Weighted clusters for the spin-1 bilinear-biquadratic model on the J₁–J₂ pyrochlore lattice, J = (1, 1), b = −0.5

Spins 1 sit on the infinite J₁–J₂ pyrochlore lattice. Its 3D cell has four sites (A1 to A4), and A2(0,0,1) is A2 shifted by (0,0,1) cells. Each cell's 36 bonds form two symmetry classes:
class 1, J₁ = 1: A1–A2, A1–A2(0,0,1), A1–A3, A1–A3(1,0,0), A1–A4, A1–A4(0,1,0), A2–A3(1,0,0), A2–A3(0,0,−1), A2–A4(0,1,0), A2–A4(0,0,−1), A3–A4, A3–A4(−1,1,0) (first neighbours, making a connected net)
class 2, J₂ = 1: A1–A2(−1,0,0), A1–A2(0,−1,0), A1–A2(1,0,1), A1–A2(0,1,1), A1–A3(0,1,0), A1–A3(0,0,−1), A1–A3(1,−1,0), A1–A3(1,0,1), A1–A4(1,0,0), A1–A4(0,0,−1), A1–A4(−1,1,0), A1–A4(0,1,1), A2–A3, A2–A3(0,1,0), A2–A3(1,0,−1), A2–A3(1,−1,−1), A2–A4, A2–A4(1,0,0), A2–A4(0,1,−1), A2–A4(−1,1,−1), A3–A4(−1,0,0), A3–A4(0,1,0), A3–A4(−1,0,−1), A3–A4(0,1,1) (second neighbours, making a connected net)
H = Σ J [Sᵢ·Sⱼ + b (Sᵢ·Sⱼ)²] counts each bond once, with b = −0.5 and ħ = 1. Bound the ground-state energy per site, e.

Bounds are rounded outwards (lower ones down, upper ones up), and a tiny safety margin can shift even round values. Gaps and percentages come from the printed numbers.

Let c₁, c₂ be the means of ⟨S·S⟩ over each class and q₁, q₂ those of ⟨(S·S)²⟩ over each class. Then e = 3c₁ + 6c₂ − 1.5 q₁ − 3q₂. One bond has S·S = −2, −1, 1 at total spin 0, 1, 2, with levels −4, −1.5, 0.5. Term by term, e ≥ −9 × 4 = −36.0000.

Any state bounds e from above. These repeat a unit along the given cell vectors, perhaps with commuting or disjoint gates on top, so that interval arithmetic can evaluate them on the infinite lattice.
optimized unit | repeated by | e ≤
four unentangled spins | (1,0,0) (0,1,0) (0,0,1) | −10.5 + 10⁻⁶
two 10-site clusters | (1,0,0) (1,−1,1) (0,2,3) | −10.7135
two 10-site clusters joined by six 3-site and one 2-site gate | (1,0,2) (1,−1,−1) (0,2,1) | −10.7869

For Anderson's cluster bound, spread one cell's total couplings, 12 for c₁, 24 for c₂, −6 for q₁ and −12 for q₂, over the matching terms in a cluster, to make an operator W. Averaged over its symmetry copies, ⟨W⟩ = 4e in the ground state, so e ≥ λ/4 for its lowest eigenvalue λ. The weights can be tuned, and other terms added with weights that cancel over equivalent places, since neither changes that average. These are six of 50 clusters tried with tuned weights, each the best trade-off of bound and simplicity in its size range, except IV, picked as a weaker contrast:
I, a class-1 bond with two of its 26 neighbours: A1, A2, A3(0,1,0), A4(1,0,0)
II, a square with one of its 45 neighbours: A1, A3, A1(−1,0,−1), A4(0,0,−1), A2
III, a square with three of its 45 neighbours: A1, A3, A1(−1,0,−1), A4(0,0,−1), A2, A3(0,0,−1), A1(0,−1,−1)
IV, A1 with six of its 18 neighbours: A1, A2, A3, A4, A2(0,0,1), A3(1,0,0), A4(0,1,0)
V, a square with four of its 42 neighbours: A1, A2, A1(−1,0,−1), A2(−1,0,0), A3, A3(0,0,−1), A4(0,1,0), A4(−1,0,−1)
VI, a class-1 tetrahedron with six of its 36 neighbours: A1, A2, A3(1,0,0), A4(0,1,0), A3, A4, A1(1,0,0), A1(0,1,0), A3(0,1,0), A4(1,0,0)

The table has certified lower bounds on e, with the number of free weights in brackets. The gap is from a row's best bound to the best trial state's energy, relative to 4.7869, that state's depth below the infinite-temperature energy −6.
cluster | sites | bonds by class | equal weights | tuned weights | added pair terms | added four-site terms | gap | seconds
I | 4 | 1+4 | −18.0001 | none free | none free | none free | 151% | <0.1
II | 5 | 3+5 | −17.0482 | −16.1676 (12) | none free | −16.1673 (13) | 112% | 0.1
III | 7 | 7+8 | −16.5197 | −14.5300 (26) | −14.3950 (34) | −14.3306 (79) | 74% | 4
IV | 7 | 12+6 | −17.3387 | −16.5204 (2) | none free | none free | 120% | 0.3
V | 8 | 10+10 | −16.0579 | −14.2293 (8) | −14.1157 (10) | −14.0913 (20) | 69% | 2
VI | 10 | 15+12 | −16.5969 | −13.3956 (8) | none free | not run | 54% | 34
On VI, tuned weights close 55% of the gap from −16.5969 and added pair terms none. The 5 sites of II beat the 7 of IV by 0.3531.

Number the sites of VI from 1 to 10. Each row's terms share its weight evenly.
for | terms | equal weight | mean in a ground state of that W | tuned weight
c₁ | 1–2, 2–3, 2–4 | 2.4 | 0.773 | 5.4
c₁ | 1–3, 1–4, 3–4 | 2.4 | 0.518 | −0.3
c₁ | 1–5, 1–6, 3–7, 3–10, 4–8, 4–9 | 4.8 | −0.735 | 0.6
c₁ | 5–6, 7–10, 8–9 | 2.4 | 0.680 | 6.3
c₂ | 1–9, 1–10, 3–6, 3–8, 4–5, 4–7 | 12 | −1.405 | 7.1
c₂ | 2–5, 2–6, 2–7, 2–8, 2–9, 2–10 | 12 | −1.041 | 16.9
q₁ | 1–2, 2–3, 2–4 | −1.2 | 1.096 | −5.6
q₁ | 1–3, 1–4, 3–4 | −1.2 | 1.156 | −0.5
q₁ | 1–5, 1–6, 3–7, 3–10, 4–8, 4–9 | −2.4 | 1.871 | −1.3
q₁ | 5–6, 7–10, 8–9 | −1.2 | 1.096 | 1.4
q₂ | 1–9, 1–10, 3–6, 3–8, 4–5, 4–7 | −6 | 2.766 | 1.9
q₂ | 2–5, 2–6, 2–7, 2–8, 2–9, 2–10 | −6 | 2.189 | −13.9
Equal weights let c₁ be −0.735 on 1–5 but 0.773 on the equivalent 1–2. Tuning gives these two terms the weights 0.10 and 1.8, and both means become −0.084 in a mixture of the tuned W's lowest states. For total Sᶻ = 0, 1, 2, 3, 4, W's lowest levels are −53.5965, −53.5965, −53.5965, −53.5877, −53.5877, and no other sector goes below the least of them. With these rounded weights, interval Cholesky factorization proves W ≥ −53.5966, so e ≥ −13.3992. The table's −13.3956 comes from a separate certificate, with the weights tuned to seven decimals.

The best lower bound is the table's entry for VI with tuned weights, whose certificate isn't printed. So −13.3956 ≤ e ≤ −10.7869, which is 0.2869 to 2.8956 below the unentangled state's −10.5.
uncertified mean | optimum of cluster VI | best trial state | difference × coefficient in e
c₁ | −0.0838 | −0.3676 | −0.8514
c₂ | −0.7137 | −0.3446 | 2.2146
q₁ | 1.6764 | 1.7180 | −0.0624
q₂ | 2.1157 | 1.6798 | 1.3077
The last column adds up to 2.6085, which differs from cluster VI's gap of 2.6087 owing to rounding.

Retuning cluster V, without added terms, at other values of b gives these bounds, beside its uncertified means:
b | e ≥ | c₁ | c₂ | q₁ | q₂
−1.1 | −26.2743 | −0.35 | −0.44 | 2.22 | 2.31
−0.9 | −22.1946 | −0.35 | −0.48 | 2.16 | 2.30
−0.7 | −18.1699 | −0.34 | −0.53 | 2.09 | 2.28
−0.3 | −10.4178 | −0.35 | −0.63 | 1.87 | 2.16
−0.1 | −6.9445 | −0.35 | −0.72 | 1.55 | 1.84
0.3 | −1.4343 | −0.32 | −0.69 | 1.35 | 1.36
Used as a trial state at another b, the original ground state has energy e + (3q₁ + 6q₂)(b + 0.5), which can't be below that row's bound. Since e ≤ −10.7869, b = 0.3 gives 3q₁ + 6q₂ ≥ (−1.4343 + 10.7869)/0.8 ≥ 11.690 and b = −1.1 gives 3q₁ + 6q₂ ≤ (−26.2743 + 10.7869)/(−0.6) ≤ 25.813.